Stability against breakup of charges (+3, −3, +4, −3) of masses (5, 5, 1.5, 1)

Four point charges move in continuous three-dimensional space, with H = Σ pᵢ²/2mᵢ + Σᵢ<ⱼ qᵢqⱼ/rᵢⱼ and ħ = 1. Particles 1 to 4 have charges +3, −3, +4, −3 and masses 5, 5, 1.5, 1. E is the bottom of the spectrum, at zero total momentum. Labels such as 12 name groups of particles. Is there a bound state, and by how much?

All bounds are rounded outwards (lower ones down, upper ones up). Percentages come from the printed numbers and, except the first trial function's, are rounded down.

By the HVZ theorem the continuum starts at the lowest breakup into two fragments. A trial energy proves binding only against lower bounds on those. A fragment with no attraction counts as 0, and a pair with attraction −g/r and ν = 1/mᵢ + 1/mⱼ has −g²/(2ν). Triples are bounded below by a verified local energy (Barta) or by their pairs. Upper bounds come from Gaussians or from their own breakups. Rounded outwards:
12: g = 9, ν = 0.4, energy −101.25
14: g = 9, ν = 1.2, energy −33.75
23: g = 12, ν = 13/15, energy [−83.0770, −83.0769]
34: g = 12, ν = 5/3, energy −43.2
123: [−101.5706, −101.2500], not shown to be below its pair 12
124: [−101.4183, −101.2500], not shown to be below its pair 12
134: [−43.2509, −43.2000], not shown to be below its pair 34
234: [−87.9341, −87.7375], at least 5.6% below its pair 23

The breakups are:
fragments | their charges | energy
12 + 34 | 0, +1 | −144.45
14 + 23 | 0, +1 | [−116.8270, −116.8269]
124 + 3 | −3, +4 | [−101.4183, −101.2500]
123 + 4 | +4, −3 | [−101.5706, −101.2500]
234 + 1 | −2, +3 | [−87.9341, −87.7375]
134 + 2 | +4, −3 | [−43.2509, −43.2000]
13 + 24 | +7, −6 | 0
The lowest is 12 + 34.

A first trial function is exp(−Σ aᵢⱼrᵢⱼ²), with a₁₂ = 140, a₁₄ = 0.11, a₂₃ = 0.37, a₃₄ = 15 and the rest zero. Its kinetic energy is (3/2)Σaν ≈ (3/2)(140 × 0.4 + 0.11 × 1.2 + 0.37 × 13/15 + 15 × 5/3) ≈ 122.2. Each ⟨1/r⟩ is √(8/(πΩ)), where Ω is the pair's resistance in a network of conductances aᵢⱼ: Ω₁₂ = 0.007139, Ω₁₃ = 2.091, Ω₁₄ = 2.127, Ω₂₃ = 2.087, Ω₂₄ = 2.123, Ω₃₄ = 0.06629. The potential energy is −9 × 18.89 + 12 × 1.104 − 9 × 1.094 − 12 × 1.105 + 9 × 1.095 − 12 × 6.198 ≈ −244.4. The total, about −122.2, is 15% short of −144.4500.

Sums of such Gaussians, with every aᵢⱼ locally optimized as a random search adds terms, under a growing cap on their widths, give in ball arithmetic the upper bounds U. Margins are relative, and rounded down.
Gaussians | U | margin below −144.4500 | seconds
1 | −122.54 | −15.2% | 0.07
3 | −139.88 | −3.17% | 0.2
8 | −144.00 | −0.312% | 0.6
20 | −144.4226 | −0.0190% | 1.2
60 | −144.4469 | −0.00215% | 2.4
200 | −144.4484 | −0.00111% | 9.4

The best U stays 0.0016 above the fragments' upper bound, with ⟨r₁₄⟩ = 19 in the last trial state. So no binding is found, though these bounds don't exclude it. A separate splitting of H into triples gives E ≥ −154.76, so the binding energy is at most 10.4.